Sums of squares for the gap of a qutrit chain with a matrix-product ground state

On an infinite chain with the states |0⟩, |1⟩, |2⟩, Ω has amplitudes ⋯A(s₁)A(s₂)⋯, where
A(0) = [[1,0,0], [0,1,0], [0,0,−1]]
A(1) = [[0,0,0], [1,0,0], [0,−1,0]]
A(2) = [[0,1,0], [0,0,−1], [0,0,0]]
In H = Σhᵢ, each h projects 3 adjacent sites on the kernel of their density matrix in Ω. Bound the bulk gap Δ.

All bounds are rounded outwards (lower ones down, upper ones up). The percentage width comes from the printed bounds, as does the percentage after “at least”, which is rounded down.

The entries of A(s₁)A(s₂)A(s₃) give the 3-site states that occur in Ω:
(1,1): |000⟩ + |021⟩ + |201⟩ + |210⟩
(1,2): |002⟩ + |020⟩ + |200⟩ + |212⟩ + |221⟩
(1,3): −|022⟩ − |202⟩ + |220⟩
(2,1): |001⟩ + |010⟩ + |100⟩ + |121⟩ + |211⟩
(2,2): |000⟩ + |012⟩ + |021⟩ + |102⟩ + |120⟩ − |201⟩ + |210⟩
(2,3): −|002⟩ + |020⟩ − |122⟩ − |200⟩ − |212⟩
(3,1): |011⟩ − |101⟩ − |110⟩
(3,2): −|001⟩ + |010⟩ − |100⟩ − |112⟩ − |121⟩
(3,3): −|000⟩ − |012⟩ + |102⟩ − |120⟩
They span 9 of 27 dimensions. Products of length 2 span all 3×3 matrices and 3 sites have exactly 9 zero-energy states. So on any longer stretch those differ only by their end indices, and Ω is the infinite chain's only one. The range of h, split into the parts P that it does not mix, is the orthogonal complement, spanned by these orthogonal vectors (squared norms in brackets):
P₁: φ₁ = |111⟩ (1)
P₂: φ₂ = |222⟩ (1)
P₃: φ₃ = |012⟩ − |120⟩ (2); φ₄ = |021⟩ − |210⟩ (2); φ₅ = |012⟩ − |021⟩ + 2|102⟩ + |120⟩ + 2|201⟩ − |210⟩ (12); φ₆ = 8|000⟩ − 3|012⟩ − 3|021⟩ + 2|102⟩ − 3|120⟩ − 2|201⟩ − 3|210⟩ (108)
P₄: φ₇ = |001⟩ − |100⟩ (2); φ₈ = |010⟩ + |112⟩ − |211⟩ (3); φ₉ = |112⟩ − |121⟩ + |211⟩ (3); φ₁₀ = 3|001⟩ + 3|100⟩ − 2|112⟩ − 4|121⟩ − 2|211⟩ (42)
P₅: φ₁₁ = |002⟩ − |200⟩ (2); φ₁₂ = |020⟩ + |122⟩ − |221⟩ (3); φ₁₃ = |122⟩ − |212⟩ + |221⟩ (3); φ₁₄ = 3|002⟩ − 2|122⟩ + 3|200⟩ − 4|212⟩ − 2|221⟩ (42)
P₆: φ₁₅ = |011⟩ + |101⟩ (2); φ₁₆ = |011⟩ − |101⟩ + 2|110⟩ (6)
P₇: φ₁₇ = |022⟩ − |202⟩ (2); φ₁₈ = |022⟩ + |202⟩ + 2|220⟩ (6)

The transfer map E(X) = ΣA(s)XA(s)ᵀ is [[1,1,0], [1,1,1], [0,1,1]] on X₁₁,X₂₂,X₃₃, [[1,−1], [−1,−1]] on X₁₂,X₂₃ (likewise transposed) and −1 on X₁₃ (likewise transposed). From (x + 1)²(x − 1)(x² − 2)²(x² − 2x − 1) = 0 its top eigenvalue is λ = 1 + √2, with left eigenvector L = diag(1, 1.414, 1) and right R = diag(1, 1.414, 1). The next in modulus is 1.414, so the correlation length is 1.87.

Upper bound. Superpose, with phases zˣ = e^(ikx), the states in which site x has B in place of A, where B(0) = 3e₁₂ + e₂₃, B(1) = 4e₂₂, B(2) = 0 in matrix units eᵢⱼ. A term of H feels only the copies with B under it, and each φ with N ≠ 0 contributes (from unrounded λ, L and R, here and below):
φ | N = ⟨φ|BAA + zABA + z²AAB⟩ | tr(N†LNR)/‖φ‖²
φ₁ | −4ze₃₁ | 16.00
φ₃ | 3e₁₂ + (−3−4z−z²)e₂₃ | 24.75 + 22.63 cos k + 4.243 cos 2k
φ₄ | (3−4z+z²)e₁₂ − z²e₂₃ | 19.09 − 22.63 cos k + 4.243 cos 2k
φ₅ | (−6z+z²)e₁₂ + (−3−10z)e₂₃ | 17.21 + 5.657 cos k
φ₆ | (6+14z−5z²)e₁₂ + (−15−2z+2z²)e₂₃ | 6.416 + 1.048 cos k − 1.571 cos 2k
φ₇ | (3+3z)e₁₁ + (−3−4z+z²)e₂₂ + (−z+z²)e₃₃ | 36.00 + 24.00 cos k − 6.000 cos 2k
φ₈ | (3−4z)e₁₁ + (3+4z−z²)e₂₂ + (4z+z²)e₃₃ | 31.33 + 5.333 cos k − 4.000 cos 2k
φ₉ | 4ze₁₁ + 4ze₃₃ | 10.67
φ₁₀ | (9+z)e₁₁ + (−9+6z−3z²)e₂₂ + (−5z−3z²)e₃₃ | 8.762 − 5.714 cos k + 2.571 cos 2k
φ₁₁ | (−3−2z−z²)e₁₃ | 7.000 + 8.000 cos k + 3.000 cos 2k
φ₁₂ | (3+z²)e₁₃ | 3.333 + 2.000 cos 2k
φ₁₃ | 4ze₁₃ | 5.333
φ₁₄ | (−9+4z+3z²)e₁₃ | 2.524 − 1.143 cos k − 1.286 cos 2k
φ₁₅ | (3+7z)e₂₁ + ze₃₂ | 41.72 + 29.70 cos k
φ₁₆ | (3+z)e₂₁ + (−9z+2z²)e₃₂ | 22.39 − 7.071 cos k
The sum 252.5 + 59.81 cos k + 3.200 cos 2k, over λ³tr(LR) = 56.28, is the energy per site: 5.606 at k = 0. Copies 0,1,2,3 sites apart overlap by 4.78, 1.17, 1.74, 0.402, and the Fourier sum of all overlaps is the squared norm per site, 13.63. So Δ ≤ 0.412. The single mode Σₓe^(ikx)(Oₓ − ⟨O⟩)Ω with O = |0⟩⟨1| and k = 0 gives 0.830. Optimizing B on 1, 2, 3, 4 sites (18, 54, 162, 486 parameters, 1 s) gives Δ ≤ 0.411, 0.409, 0.404, 0.403 at k = 0.

A short certificate, checked exactly, is M = 0.2{h₁,h₂} + 0.6{h₂,h₃} + 0.2{h₃,h₄} + 0.5{h₁,h₃} + 0.5{h₂,h₄} + {h₁,h₄} + ΣᵢΣ_P aᵢ(P) Pᵢ ≥ 0, where h = ΣP:
P | a₁, a₂, a₃, a₄ | 1 − Σa
P₁, P₂ | 0, 0.4, 0.4, 0.02 | 0.18
P₃, P₄, P₅, P₆, P₇ | 0.2, 0.2, 0.2, 0.22 | 0.18
The anticommutators have total weight 1 at each distance up to 3, as in H², and farther terms commute and have products ≥ 0. So the translates of M add up to at most H² − 0.18H, and Δ ≥ 0.18.

Lower bounds. Let εₘ be the least nonzero level of m consecutive terms with open ends. Terms more than 2 apart commute, so their products are ≥ 0, and ‖h‖ ≤ 1. Squaring the block and adding its translates, as Knabe did, then gives Δ ≥ (mεₘ − 2²)/(m − 2), which no length below makes positive. More flexibly, a semidefinite program makes Σᵢⱼhᵢhⱼ/(m − |i − j|) − γΣhᵢ/m + Y⊗1 − 1⊗Y ≥ 0 on the block, where Y acts on the excited states of m − 1 terms, within each class of strings that they connect. Over all translates Y cancels and only distant products are missing, so H² ≥ γH and Δ ≥ γ.
m | largest matrix | εₘ ≥ | unknowns in Y | γ | seconds
3 | 51 | 0.4498 | 458 | 0.309 | 0.2
4 | 141 | 0.4055 | 4210 | 0.370 | 18
5 | 393 | 0.4157 | – | not run | 0.4

What mattered at m = 3. Each version of that inequality is limited by a worst block state (uncertified), whose products at distance 0, 1, … add up to about the best γ, in units of its energy.
version | % of its energy in the leading parts of h | products by distance | γ
Y = 0 | P₄: 31, P₅: 31, P₃: 26, P₆: 6, the rest: 6 | 1.000, −0.383, −0.861 | none
full | P₃: 24, P₄: 22, P₅: 22, P₆: 14, the rest: 18 | 1.000, 0.022, −0.712 | 0.309
The best trial state puts 2, 2, 26, 21, 21, 14, 14% of its energy in P₁, P₂, P₃, P₄, P₅, P₆, P₇ (averaged over 2 degenerate ones).

So 0.370 ≤ Δ ≤ 0.403, a width of 8.2% of the upper bound. The level ε₅ exceeds Δ by at least 3.1%. A ring of 9 sites has gap 0.398 (uncertified).